Quantum Max Cut on a graph with 11 vertices and 21 edges

On 11 qubits, hᵢⱼ = (1 − SWAPᵢⱼ)/2 projects on a singlet. Bound the top eigenvalue λ of Σ hᵢⱼ over the 21 edges 1–2, 1–3, 1–10, 2–3, 2–8, 3–4, 4–5, 4–7, 4–11, 5–6, 5–10, 5–11, 6–7, 6–9, 7–8, 7–11, 8–9, 8–11, 9–10, 9–11, 10–11.

Bounds are rounded outwards (lower ones down, upper ones up). Percentages come from the printed bounds, and the share of λ that the matching achieves is rounded down.

Any state's score bounds λ from below. A maximum cut, {1,4,6,8,10,11} | {2,3,5,7,9}, misses 1–10, 2–3, 4–11, 8–11, 10–11, and scores 16/2 as a product state. Singlets on the matching 1–3, 4–11, 5–10, 6–9, 7–8 leave 1/4 on the other edges, and score 5 + 16/4 = 9.

From above, a star of d edges has Σh ≤ (d+1)/2, so the positive parts of 2⟨h⟩ − 1 form a fractional matching. Its dual, yᵢ + yⱼ ≥ 1 with y = 1/2 on every vertex, gives λ ≤ (21 + 5.5)/2 = 13.25.

Squares of Hermitian operators are nonnegative, and expand by h² = h and {hᵢⱼ, hᵢₖ} = (hᵢⱼ + hᵢₖ − hⱼₖ)/2. Images are under the 6 symmetries generated by (1 2)(5 7)(8 10) and (1 3)(4 10)(7 9).
  (5 − 2(h₄,₅ + h₅,₆ + h₅,₁₀) − 3h₅,₁₁)² = 25 − 9(h₄,₅ + h₅,₆ + h₅,₁₀) − 12h₅,₁₁ − 2(h₄,₆ + h₄,₁₀ + h₆,₁₀) − 3(h₄,₁₁ + h₆,₁₁ + h₁₀,₁₁), weight 2, 3 images
  (2 − (h₅,₆ + h₆,₇ + h₆,₉))² = 4 − 2(h₅,₆ + h₆,₇ + h₆,₉) − 0.5(h₅,₇ + h₅,₉ + h₇,₉), weight 42
  (10 − 6h₁,₁₀ − 4(h₅,₁₀ + h₉,₁₀) − 3h₁₀,₁₁)² = 100 − 51h₁,₁₀ − 38(h₅,₁₀ + h₉,₁₀) − 30h₁₀,₁₁ − 12(h₁,₅ + h₁,₉) − 9h₁,₁₁ − 8h₅,₉ − 6(h₅,₁₁ + h₉,₁₁), weight 2, 3 images
  (5 − (h₄,₁₁ + h₈,₁₁ + h₁₀,₁₁) − 2(h₅,₁₁ + h₇,₁₁ + h₉,₁₁))² ≤ 25 − 5(h₄,₁₁ + h₈,₁₁ + h₁₀,₁₁) − 9(h₅,₁₁ + h₇,₁₁ + h₉,₁₁) − (h₄,₅ + h₄,₇ + h₅,₁₀ + h₇,₈ + h₈,₉ + h₉,₁₀) (non-edges dropped), weight 6
  (3 − 2(h₁,₂ + h₁,₃ + h₂,₃))² = 9 − 6(h₁,₂ + h₁,₃ + h₂,₃), weight 17
The weighted sum is ≥ 0, with constant 3×2×25 + 42×4 + 3×2×100 + 6×25 + 17×9 = 1221. Dropping non-edges, each coefficient of −h should reach 102:
  1–2, 1–3, 2–3: 17×6 = 102
  1–10, 2–8, 3–4: 2×51 = 102
  4–5, 4–7, 5–10, 7–8, 8–9, 9–10: 2×9 + 2×38 + 6×1 = 100, short by 2 each
  4–11, 8–11, 10–11: 2×2×3 + 2×30 + 6×5 = 102
  5–6, 6–7, 6–9: 2×9 + 42×2 = 102
  5–11, 7–11, 9–11: 2×12 + 2×2×6 + 6×9 = 102
Since h ≤ 1, λ ≤ (1221 + 12)/102 < 12.0883.

Diagonalization certifies 10.5976 ≤ λ ≤ 10.5977. Measured from the lower end, the stars are 25% off and these squares 14%. At level k of a hierarchy, a semidefinite program finds the best sum of squares of degree-k polynomials in Paulis or swaps:
  Pauli level 1 (16 moments): λ ≤ 14.5841, 38% off
  swap level 1 (208 moments, 0.1 s): λ ≤ 11.3093, 6.7% off
  Pauli level 2 (208 moments, 0.3 s): λ ≤ 11.0163, 4.0% off
  swap level 1 plus products of two edges (1043 moments, 8 s): λ ≤ 10.6468, 0.46% off

Uncertified ⟨h⟩ at swap level 1 (in brackets, the top eigenstate), for one edge of each symmetry class: 0.49 (0.36) on 1–2, 0.73 (0.89) on 1–10, 0.53 (0.38) on 4–5, 0.30 (0.22) on 4–11, 0.65 (0.65) on 5–6, 0.55 (0.65) on 5–11. The relaxation puts 17.862 on the 55 pairs within {1…11}, where a total spin ≥ 1/2 allows (11 − 1)(11 + 3)/8 = 17.5. That constraint alone gives 11.1192, closing 27% of the gap.

Total spin 11/2 scores 0. For each lower total spin S, the top eigenvalue, and its bound from swap level 1 with ⟨hS²⟩ = S(S+1)⟨h⟩ imposed:
  S = 9/2, irrep [10,1], dimension 11 − 1 = 10: x/2 ≈ 3.632, where x⁴ − 18x³ + 109x² − 248x + 165 = 0; bound 3.636
  S = 7/2, irrep [9,2], dimension 55 − 11 = 44: 6.075; bound 6.401
  S = 5/2, irrep [8,3], dimension 165 − 55 = 110: 8.186; bound 8.629
  S = 3/2, irrep [7,4], dimension 330 − 165 = 165: 9.800; bound 10.195
  S = 1/2, irrep [6,5], dimension 462 − 330 = 132: 10.598; bound 11.118
Only S = 1/2 has a bound reaching λ.

By the printed squares alone, the matching achieves 9/12.0883 ≥ 74.4% of λ.